Ternary alloy on the triangular lattice: how to share the energy among clusters

The infinite triangular lattice consists of the integer points (x, y), with metric R² = x² + xy + y². Each site holds an atom X, Y or Z. An X or Y has the energy −μ, and a pair of them has V, labelled by its symmetry class and species. Z has no energy.

class | R² | example | pairs per site
1 | 1 | (0,0) to (1,0) | 3
3 | 4 | (0,0) to (2,0) | 3

Bound the ground-state energy per site, E₀, for (V₁_XX, V₁_YY, V₁_XY, V₃_XX, V₃_YY, V₃_XY, μ_X, μ_Y) = (5, 2, 1, 1, −2, 1, 8, 6), (3, 1, 1, 1, 1, 1, 9, 7) and (6, −4, −2, 1, 2, −1, 10, 6).

With θ and P the fractions of sites and of ordered pairs that hold those species, the energy per site is E = 3V₁_XX P₁_XX + 3V₁_YY P₁_YY + 6V₁_XY P₁_XY + 3V₃_XX P₃_XX + 3V₃_YY P₃_YY + 6V₃_XY P₃_XY − μ_X θ_X − μ_Y θ_Y. If a cluster's energy ε averages to E over its symmetry images, then E₀ ≥ min ε. Equal shares divide each coefficient by the number of such terms in the cluster. Optimized shares, from a linear program, move weight between terms that are congruent under the lattice's symmetries. Consistent marginals also allow differences of congruent products that are not in H, which average to zero too. Every bound is checked exactly on all states. The clusters need not be nested, and a site's letter also stands for its value.

sites | cluster | terms in θ_X, θ_Y, P₁_XX, P₁_YY, P₁_XY, P₃_XX, P₃_YY, P₃_XY | states up to symmetry
3 | a (0,0), b (1,0), c (2,0) | 3, 3, 2, 2, 4, 1, 1, 2 | 18
6 | a (1,0), b (2,0), c (0,1), d (2,1), e (0,2), f (1,2) | 6, 6, 6, 6, 12, 3, 3, 6 | 92
7 | a (1,0), b (2,0), c (0,1), d (1,1), e (2,1), f (0,2), g (1,2) | 7, 7, 12, 12, 24, 3, 3, 6 | 276

The 3-site cluster can be checked by hand. The table below lists its states up to symmetry, with their sums of the terms in θ_X, θ_Y, P₁_XX, P₁_YY, P₁_XY, P₃_XX, P₃_YY, P₃_XY, and their energies.
For (5, 2, 1, 1, −2, 1, 8, 6), equal shares for (θ_X, θ_Y, P₁_XX, P₁_YY, P₁_XY, P₃_XX, P₃_YY, P₃_XY) are (−8/3, −2, 15/2, 3, 3/2, 3, −6, 3), which gives ε₁ ≥ −10. Adding (7/4)(aʸ + cʸ) − (7/2)bʸ − (1/6)(aʸbˣ + bˣcʸ) + (1/6)(aˣbʸ + bʸcˣ) (aˣ is 1 if a holds X, and otherwise 0), which averages to 0, gives ε₁′ ≥ −13/2.
For (3, 1, 1, 1, 1, 1, 9, 7), equal shares are (−3, −7/3, 9/2, 3/2, 3/2, 3, 3, 3), which gives ε₂ ≥ −23/6. Adding −(1/6)(aˣ + cˣ) + (1/3)bˣ − (5/6)(aʸ + cʸ) + (5/3)bʸ + (aʸbˣ + bˣcʸ) − (aˣbʸ + bʸcˣ), which averages to 0, gives ε₂′ ≥ −10/3.
For (6, −4, −2, 1, 2, −1, 10, 6), equal shares are (−10/3, −2, 9, −6, −3, 3, 6, −3), which gives ε₃ ≥ −58/3. Adding −4(aʸbˣ + bˣcʸ) + 4(aˣbʸ + bʸcˣ), which averages to 0, gives ε₃′ ≥ −46/3.

abc | sums of its terms | 6ε₁ | 12ε₁′ | 6ε₂ | 6ε₂′ | 3ε₃ | 3ε₃′
ZZZ | 0, 0, 0, 0, 0, 0, 0, 0 | 0 | 0 | 0 | 0 | 0 | 0
ZZX | 1, 0, 0, 0, 0, 0, 0, 0 | −16 | −32 | −18 | −19 | −10 | −10
ZZY | 0, 1, 0, 0, 0, 0, 0, 0 | −12 | −3 | −14 | −19 | −6 | −6
ZXZ | 1, 0, 0, 0, 0, 0, 0, 0 | −16 | −32 | −18 | −16 | −10 | −10
ZXX | 2, 0, 1, 0, 0, 0, 0, 0 | 13 | 26 | −9 | −8 | 7 | 7
ZXY | 1, 1, 0, 0, 1, 0, 0, 0 | −19 | −19 | −23 | −20 | −25 | −37
ZYZ | 0, 1, 0, 0, 0, 0, 0, 0 | −12 | −66 | −14 | −4 | −6 | −6
ZYX | 1, 1, 0, 0, 1, 0, 0, 0 | −19 | −78 | −23 | −20 | −25 | −13
ZYY | 0, 2, 0, 1, 0, 0, 0, 0 | −6 | −33 | −19 | −14 | −30 | −30
XZX | 2, 0, 0, 0, 0, 1, 0, 0 | −14 | −28 | −18 | −20 | −11 | −11
XZY | 1, 1, 0, 0, 0, 0, 0, 1 | −10 | 1 | −14 | −20 | −25 | −25
XXX | 3, 0, 2, 0, 0, 1, 0, 0 | 60 | 120 | 18 | 18 | 33 | 33
XXY | 2, 1, 1, 0, 1, 0, 0, 1 | 28 | 75 | 4 | 6 | −17 | −29
XYX | 2, 1, 0, 0, 2, 1, 0, 0 | −8 | −54 | −14 | −18 | −35 | −11
XYY | 1, 2, 0, 1, 1, 0, 0, 1 | 5 | −9 | −10 | −12 | −58 | −46
YZY | 0, 2, 0, 0, 0, 0, 1, 0 | −60 | −78 | −10 | −20 | 6 | 6
YXY | 1, 2, 0, 0, 2, 0, 1, 0 | −58 | −78 | −10 | −6 | −22 | −46
YYY | 0, 3, 0, 2, 0, 0, 1, 0 | −36 | −72 | −6 | −6 | −36 | −36

For (5, 2, 1, 1, −2, 1, 8, 6), take species X at (0,0); species Z at (2,0), (0,2); otherwise species Y, with periods (2,2), (−2,4) (12-site 2√3×2√3 cell). Its moments (θ_X, θ_Y, P₁_XX, P₁_YY, P₁_XY, P₃_XX, P₃_YY, P₃_XY) are (1/12, 3/4, 0, 1/2, 1/12, 0, 3/4, 0), so E₀ ≤ −37/6. The table gives a lowest state of each cluster under equal shares, and its lower bounds. Gaps, in brackets, are relative to the ordering energy (a uniformly random configuration’s energy minus this one’s), −4/3 + 37/6 = 29/6. Consistent marginals gain nothing over optimized shares on these clusters. An entry “same” repeats the bound to its left.

sites | lowest state | equal | optimized
3 | YZY | −10 (79%) | −13/2 (6.9%)
6 | ZYYYYX | −19/3 (3.4%) | same
7 | YYYZYYY | −57/7 (41%) | −25/4 (1.7%)

So −25/4 ≤ E₀ ≤ −37/6. On 3 sites equal shares pick YZY, which, averaged over the cluster's symmetries, gives ⟨bʸ⟩ = 0 but ⟨aʸ⟩ = 1, although these are congruent.

For (3, 1, 1, 1, 1, 1, 9, 7), take species Y where x − y ≡ 0 mod 3; species X for 1; otherwise species Z (3-site √3×√3 cell). Its moments are (1/3, 1/3, 0, 0, 1/6, 0, 0, 1/6), so E₀ ≤ −10/3. Gaps, in brackets, are relative to the ordering energy, −2 + 10/3 = 4/3. Consistent marginals gain nothing over optimized shares on these clusters.

sites | lowest state | equal | optimized
3 | ZXY | −23/6 (38%) | −10/3
6 | ZXXZZX | −9/2 (88%) | same
7 | ZXXYZZX | −115/28 (58%) | −10/3

So E₀ = −10/3. On 3 sites equal shares pick ZXY, which gives ⟨aˣbʸ⟩ = 0 but ⟨aʸbˣ⟩ = 1/2.

For (6, −4, −2, 1, 2, −1, 10, 6), take species X where x − y ≡ 0 mod 3; otherwise species Y (3-site √3×√3 cell). Its moments are (1/3, 2/3, 0, 1/3, 1/3, 0, 1/3, 1/3), so E₀ ≤ −46/3. Gaps, in brackets, are relative to the ordering energy, −17/3 + 46/3 = 29/3. Consistent marginals gain nothing over optimized shares on these clusters.

sites | lowest state | equal | optimized
3 | XYY | −58/3 (41%) | −46/3
6 | XYYXXY | −17 (17%) | same
7 | XYYYXXY | −255/14 (30%) | −46/3

So E₀ = −46/3.

The linear programs for the two largest clusters took 0.05 s on 6 sites and 0.1 s on 7 sites.